Ising triangular-lattice fragment of five spins with a mode that stretches one bond and shortens another

With Pauli matrices X, Y, Z, and no cut-off on the quanta, whose energy is the unit,
H = h + a†a + gV(a + a†), g = 1,
h = X₁ + X₂ + X₃ + X₄ + X₅ − 0.25(Z₁Z₂ + Z₂Z₃ + Z₃Z₄ + Z₃Z₅ + Z₄Z₅),
V = Z₁Z₂ − Z₂Z₃.
Enclose the lowest energy E.

Bounds are rounded outwards (lower ones down, upper ones up). Gaps come from the printed numbers.

h has the lowest level −5.084. With |A|² = A†A, dropping |a + gV|² leaves h − V² ≥ −7.899, where
V² = 2 − 2Z₁Z₃.
The bound ignores the commutators
C = [h, V] = −2i(Y₁Z₂ + Z₁Y₂ − Y₂Z₃ − Z₂Y₃),
D = [V, C] = −4(X₁ + X₃) − 8X₂ + 8Z₁X₂Z₃,
C†C = 16 + 8(X₁X₂ − Y₁Y₃ − Z₁Z₃ + X₂X₃).

Eigenstates have ⟨[H, Va]⟩ = ⟨(C − V)a − gV²⟩ = 0. Adding cg times this and its adjoint turns the square into |a + g(1 − c)V − gcC|², and leaves h − g²[(1 + c²)V² − c(1 − c)D + c²C†C]. Its lowest level, a lower bound on E for any c, is at least −7.367 at c = 0.03, −7.063 at 0.05, −6.951 at 0.1, −7.932 at 0.15 and −9.074 at 0.2 (near the best of eleven values tried, 10 ms in all). For c = 0.1 the operator is
h − 1.01V² + 0.09D − 0.01C†C = −2.18 + 0.64(X₁ + X₃) + 0.28X₂ + X₄ + X₅ − 0.08(X₁X₂ − Y₁Y₃ + X₂X₃) − 0.25(Z₁Z₂ + Z₂Z₃ + Z₃Z₄ + Z₃Z₅ + Z₄Z₅) + 2.1Z₁Z₃ + 0.72Z₁X₂Z₃.

The adiabatic bound works with the coordinate q = (a + a†)/2 instead. The zero-point energy of an oscillator of frequency κ gives a†a ≥ (1 − κ²)q² − (1 − κ)/2, and what is left can be minimized at each q. The lowest level of h + 2qV is concave in q, so it lies above its chords, and its slope is at most 4 in size. At q = −2.4, −2, …, 2.4 it is at least −11.99, −10.458, −8.962, −7.541, −6.286, −5.397, −5.085, −5.4, −6.29, −7.543, −8.964, −10.459, −11.991. With κ = 0.05 the worst piece is −2.984 − 3.7375q + 0.9975q² − 0.475, at q ≈ 1.873, so E ≥ −6.960. A finer and wider grid gives −6.955 at κ = 0.05, and a coherent state at q = 1.9 gives E ≤ −6.469.

Ritz gives −5.482 with 1 quantum, −5.722 with 2, −6.137 with 4, −6.480 with 8 and −6.5147573 with 16. From below, E ≥ x if every 32×32 pivot Fₙ = h + n − x − (n + 1)g²VFₙ₊₁⁻¹V is positive, where a completed square shows Fₙ ≥ n/2 for large n. With that and Ritz at 33 quanta, E is in [−6.5147612, −6.5147611] (0.1 s). Relative to the shift from h's level (≈ 1.43) the gaps are 97% (square), 31% (commutator) and 31% (adiabatic).

uncertified means | h | V² | D | C†C
lowest level at c = 0 | −4.48 | 3.42 | 19.23 | 27.37
at c = 0.1 | −1.83 | 3.85 | −12.50 | 10.75
Ritz state, with ⟨a†a⟩ ≈ 3.3 | −3.06 | 3.74 | 5.80 | 27.66

As g varies, with the lower bounds on the left:
g | square | commutator (c) | adiabatic (κ) | E | coherent state
0.25 | −5.211 | −5.130 (0.15) | −5.120 (0.93) | [−5.110, −5.109] | −5.084
0.5 | −5.637 | −5.281 (0.15) | −5.235 (0.7) | [−5.200, −5.199] | −5.084
0.75 | −6.490 | −5.587 (0.15) | −5.599 (0.2) | [−5.450, −5.449] | −5.152
1 | −7.899 | −6.951 (0.1) | −6.955 (0.05) | [−6.515, −6.514] | −6.469
1.5 | −12.502 | −11.378 (0.03) | −11.741 (0.05) | [−11.249, −11.248] | −11.242
2 | −19.330 | −18.481 (0.02) | −18.675 (0) | [−18.176, −18.175] | −18.174